11 to 23 fermions held together by an exponential well in one dimension

N identical fermions move in the one-dimensional continuum at zero total momentum, with H = Σpᵢ²/2m + Σv(rᵢⱼ) over all pairs and v(r) = −12 exp(−r). Units are ħ = m = 1. They have four spin states. Bound the bottom E of the spectrum when these hold 3 + 3 + 3 + 2, 4 + 3 + 3 + 3, 5 + 5 + 4 + 4 or 6 + 6 + 6 + 5 particles.

Bounds are rounded outwards (lower ones down, upper ones up), with each boson energy in the summary rounded up. Gaps come from the printed numbers.

Pairs. At zero total momentum H is the sum over pairs of ap² + v with a = 2/N (Hall–Post), so an even pair is above that operator's lowest even level, and an odd pair above its lowest odd one (0 if there is none). Even pairs outnumber odd ones by at most Σ(column − row) over the Young diagram whose columns are the spin populations.
Stars. H is also half the sum, over each choice of a central particle, of the others moving independently around it in ap² + v with a = 1/(N − 1) (Lévy-Leblond). They must fill its levels by Pauli's rule. Let Fₙ be the sum of the lowest n, and F′ₙ the same for particles that must vanish at the centre, which see each odd level twice. A spin state with n particles then contributes [(N − n)Fₙ + nF′ₙ₋₁]/2.
Upper bounds come from determinants of oscillator orbitals, the lowest being exp(−r²/2s). With Q quanta, their internal kinetic energy is (Q + (1/2)(N − 1))/2s, and their potential energy is a sum of Talmi integrals Iₖ, the means of v in the densities r²ᵏ exp(−r²/2s). As v is concave in r², any tangent α + λr² lies above it, and that solvable problem bounds E from the same side (envelope theory).

N = 3 + 3 + 3 + 2. At a = 2/11 the even and odd levels are at least −9.245 and −6.110. The diagram gives 5, so at least 25 of the 55 pairs are odd, and E ≥ 30 × (−9.245) + 25 × (−6.110) ≥ −430.1. At a = 1/10 the lowest states are at or above −9.703, −7.021, −5.471 and −4.199, so E ≥ 12 F₃ + 4.5 F′₂ + 4.5 F₂ + F′₁ = 12 × (−22.195) + 4.5 × (−14.042) + 4.5 × (−16.724) + 1 × (−7.021) ≥ −411.9. The determinant has Q = 10 and ⟨H⟩ = 7.5/s + (1647/64)I₀ + 19I₁ − (9/32)I₂ + (45/8)I₃ + (315/64)I₄. At s = 0.0939, I₀, I₁, … ≈ −9.549, −7.512, −6.389, −5.610, −5.018, so ⟨H⟩ ≈ 79.9 − 442.9 and E ≤ −363.0. The tangent at r = 0.48 has α ≈ −9.207 and λ ≈ 7.735, so E ≤ 55α + 15√(22λ) ≤ −310.7.

N = 4 + 3 + 3 + 3. At a = 2/13 the even and odd levels are at least −9.380 and −6.376. The diagram gives 3, so on average at least 37.5 of the 78 pairs are odd, and E ≥ 40.5 × (−9.380) + 37.5 × (−6.376) ≥ −619.0. At a = 1/12 the lowest states are at or above −9.829, −7.276, −5.781, −4.543 and −3.604, so E ≥ 4.5 F₄ + 2 F′₃ + 15 F₃ + 4.5 F′₂ = 4.5 × (−27.429) + 2 × (−19.095) + 15 × (−22.886) + 4.5 × (−14.552) ≥ −570.4. The determinant has Q = 15 and ⟨H⟩ = 10.5/s + (4257/128)I₀ + (3659/128)I₁ − (591/64)I₂ + (1695/64)I₃ − (1715/128)I₄ + (1575/128)I₅. At s = 0.0905, I₀, I₁, … ≈ −9.5866, −7.5739, −6.4605, −5.6868, −5.0971, −4.6241, so ⟨H⟩ ≈ 116.02 − 614.89 and E ≤ −498.8. The tangent at r = 0.507 has α ≈ −9.060 and λ ≈ 7.128, so E ≤ 78α + 21√(26λ) ≤ −420.7.

N = 5 + 5 + 4 + 4. At a = 1/9 the even and odd levels are at least −9.628 and −6.869. The diagram gives −7, so at least 80 of the 153 pairs are odd, and E ≥ 73 × (−9.628) + 80 × (−6.869) ≥ −1253. At a = 1/17 the lowest states are at or above −10.052, −7.733, −6.347, −5.179, −4.274 and −3.483, so E ≥ 13 F₅ + 5 F′₄ + 14 F₄ + 4 F′₃ = 13 × (−33.585) + 5 × (−25.824) + 14 × (−29.311) + 4 × (−20.645) ≥ −1059. The determinant has Q = 32 and ⟨H⟩ = 20.25/s + ⟨V⟩. At s = 0.0851, ⟨H⟩ ≈ 238.0 − 1149.9 and E ≤ −911. The tangent at r = 0.571 has α ≈ −8.715 and λ ≈ 5.937, so E ≤ 153α + 40.5√(36λ) ≤ −741.

N = 6 + 6 + 6 + 5. At a = 2/23 the even and odd levels are at least −9.800 and −7.217. The diagram gives −22, so on average at least 137.5 of the 253 pairs are odd, and E ≥ 115.5 × (−9.800) + 137.5 × (−7.217) ≥ −2125. At a = 1/22 the lowest states are at or above −10.203, −8.047, −6.740, −5.629, −4.755, −3.983 and −3.345, so E ≥ 25.5 F₆ + 9 F′₅ + 9 F₅ + 2.5 F′₄ = 25.5 × (−39.357) + 9 × (−31.335) + 9 × (−35.374) + 2.5 × (−27.352) ≥ −1673. The determinant has Q = 55 and ⟨H⟩ = 33/s + ⟨V⟩. At s = 0.0815, ⟨H⟩ ≈ 405 − 1829 and E ≤ −1424. The tangent at r = 0.625 has α ≈ −8.430 and λ ≈ 5.139, so E ≤ 253α + 66√(46λ) ≤ −1118.

Summary. The first bound puts every pair in the even level. The gap is between the best lower bound and the upper one, relative to the size of the lower bound.
N | no Pauli rule | parity | stars | upper bound | gap
3 + 3 + 3 + 2 | −508.5 | −430.1 | −411.9 | −363.0 | 12% (stars)
4 + 3 + 3 + 3 | −731.7 | −619.0 | −570.4 | −498.8 | 13% (stars)
5 + 5 + 4 + 4 | −1474 | −1253 | −1059 | −911 | 14% (stars)
6 + 6 + 6 + 5 | −2480 | −2125 | −1673 | −1424 | 15% (stars)
Subtracting the energy of a Gaussian state of as many bosons proves that antisymmetry costs at least −411.9 + 507.1 = 95.2 for N = 11, −570.4 + 729.9 = 159.5 for N = 13, −1059 + 1470 = 411 for N = 18 and −1673 + 2475 = 802 for N = 23.